A moment bootstrap for the pair-hopping model on the triangular lattice at n = 7/5

Spin-½ electrons move on an infinite two-dimensional lattice. The bond vectors, in the lattice basis, are (1,0), (0,1), (1,1). Each site has six bonds.

  H = Σ_bonds [−t T_ij − W P_ij],

with T_ij = Σ_σ (c†_iσ c_jσ + h.c.), n_i = n_i↑ + n_i↓ and P_ij = c†_i↑ c†_i↓ c_j↓ c_j↑ + h.c. Here t = 1 and W = −2. There are n = 7/5 electrons per site, and e is the ground-state energy per site. Which families of operators raise the lower bound on e most?

Bounds on e are rounded outwards (lower ones down, upper ones up), and a tiny safety margin can shift even round values. Gaps and percentages come from the rounded bounds.

For any operators O_a, the matrix ⟨O_a† O_b⟩ is positive semidefinite. The expectation values (moments) of a ground state averaged over the symmetries of H obey this. So the least energy of all symmetric moments that do, and that have the given density, is a lower bound, which a sum of squares certifies. Sites are named by position, so 10 is the site at (1,0). The equation of motion
  [c↑(11), H] = −[c↑(00) + c↑(01) + c↑(10) + c↑(12) + c↑(21) + c↑(22)] + 2 c†↓(11) [c↓(00) c↑(00) + c↓(01) c↑(01) + c↓(10) c↑(10) + c↓(12) c↑(12) + c↓(21) c↑(21) + c↓(22) c↑(22)]
suggests which O to try.

Positive density matrices on single bonds, kept throughout, give e ≥ −3.6001. At that optimum the amplitudes g = ⟨c†_i↑ c_j↑⟩ around a site have Σg² = 6 × 0.100² ≈ 0.060, within Pauli's limit ⟨n↑⟩(1 − ⟨n↑⟩) = 0.700 × 0.300 ≈ 0.210. Operators are taken from windows: those of radius 0 to 2, counted in bonds, around the sites 00 01 hold 2, 10 and 24 sites. Taking as O every c_i and c†_i in the largest window gains nothing at this precision. That optimum has Σg² = 6 × 0.014² ≈ 0.001. The site is empty, spin up, spin down or doubly occupied with probabilities 0.2856, 0.0144, 0.0144 and 0.6856, for which Cauchy–Schwarz allows 0.0144(√0.2856 + √0.6856)² ≈ 0.027. Adding b_iσ = (2n_i,−σ − 1)c_iσ gains nothing at this precision.

Upper bounds come from trial states. Uncorrelated sites, filled at random, have energy 0. A Hartree–Fock state with no appreciable local spins and about equal densities on all sites gives e ≤ −1.2636. Separate strips holding 5/6 of the bonds, in matrix-product states of bond dimension 120, give e ≤ −1.4595. A gap is the distance from a lower bound to −1.4595, relative to the energy 1.4595 gained over the uncorrelated sites.

Each round now tries every remaining family and keeps the best. One-site operators fill the window of radius 2, and the others that of radius 1, which has 19 bonds. Here a pair i, j is a bond; l is two bonds from i; ñ_i = n_i − 1; S is the spin. Adjoints and all spin components are included. The 4-site ρ is the density matrix of the sites 00 01 10 11. A ground state also has ⟨[H, O]⟩ = 0, which is tried for number-conserving O of low degree whose equation needs no new moments. Each entry is the rise of the rounded lower bound, in percent of the distance 2.1406 from −3.6001 to the upper bound, and 0 stands for anything under 0.05.
family | new moments at first | round 1 | round 2 | round 3 | round 4 | round 5 | round 6
{n_i, n_i², S_i, c†_i c_j} | 139 | 0 | 2.7 | 0 | 0 | 0 | 0
{c_i c_i, c_i c_j} | 55 | 46.8 | 0.8 | 0.8 | 0 | 0.1 | 0.1
ñ_i c_j | 105 | 0 | 1.8 | 5.2 | kept | kept | kept
S_i c_j | 142 | 0 | 2.8 | 0.9 | 0.6 | 0.6 | kept
c†_i c_j c_j | 106 | 41.9 | 5.7 | kept | kept | kept | kept
S_i S_j | 40 | 0 | 0 | 0 | 0 | 0 | 0
{c†_i b_j, b†_i b_j} | 356 | 0 | 1.3 | 0 | 0 | 0 | 0
S_i b_j | 142 | 0 | 2.0 | 0.3 | 0.2 | 0.1 | 0.2
ñ_i b_j | 105 | 0 | 0.4 | 3.1 | 0.7 | kept | kept
S_i c_l | 210 | 0 | 0.3 | 0.1 | 0 | 0 | 0.1
4-site ρ | 261 | 61.3 | kept | kept | kept | kept | kept
⟨[H, O]⟩ = 0 | 0 | no equations | no equations | no equations | no equations | no equations | 0
Once c†_i c_j c_j is in, the gain from ñ_i c_j grows from 1.8% to 5.2%. Once 4-site ρ is in, the gain from S_i c_j grows from 0% to 2.8%. Most of what {c_i c_i, c_i c_j} offered in round 1 is also supplied by 4-site ρ. Most of what c†_i c_j c_j offered in round 1 is also supplied by 4-site ρ.

In the ladder each row adds to those above it. The last columns are some uncertified means at one optimum. Sums and limits use their unrounded values.
added | moments | largest matrix | seconds for this solve alone | lower bound | gap | T_ij | P_ij | S_i·S_j | Σg² | its Cauchy–Schwarz limit
bonds only | 10 | 4 | <0.1 | −3.6001 | 147% | 0.399 | −0.401 | 0.000 | 0.060 | 0.149
c_i | 20 | 24 | <0.1 | −3.6001 | 147% | 0.058 | −0.571 | 0.000 | 0.001 | 0.027
b_i | 40 | 48 | <0.1 | −3.6001 | 147% | 0.000 | −0.600 | 0.000 | 0.000 | 0.000
4-site ρ | 301 | 48 | 0.6 | −2.2880 | 57% | 0.408 | −0.177 | −0.044 | 0.062 | 0.143
c†_i c_j c_j | 391 | 86 | 1 | −2.1670 | 48% | 0.338 | −0.192 | −0.023 | 0.043 | 0.137
ñ_i c_j | 539 | 124 | 2 | −2.0566 | 41% | 0.323 | −0.181 | −0.024 | 0.039 | 0.134
ñ_i b_j | 743 | 162 | 6 | −2.0417 | 40% | 0.322 | −0.179 | −0.021 | 0.039 | 0.135
S_i c_j | 1044 | 200 | 12 | −2.0291 | 39% | 0.323 | −0.177 | −0.018 | 0.039 | 0.137
S_i b_j | 1454 | 238 | 12 | −2.0251 | 39% | 0.326 | −0.175 | −0.019 | 0.040 | 0.138

From the bound −2.0251 after round 6, leaving out c†_i c_j c_j costs 0.1309; 4-site ρ costs 0.1057; c_i costs 0.0551; ñ_i c_j costs 0.0415; b_i costs 0.0149; S_i c_j costs 0.0145; ñ_i b_j costs 0.0140; S_i b_j costs 0.0040.

The gap 0.5656 of the best bound splits among the terms of H by the difference of their uncertified means:
term | coefficient per site | mean in the bound | in the best trial state | part of the gap
T_ij | −3 | 0.32594 | 0.24452 | 0.2443
P_ij | 6 | −0.17454 | −0.12100 | 0.3212
These approximate parts add up to 0.5655.

Result: −2.0251 ≤ e ≤ −1.4595, a gap of 39%. The best mean-field energy found, −1.2636, is too high by 0.1959 to 0.7615.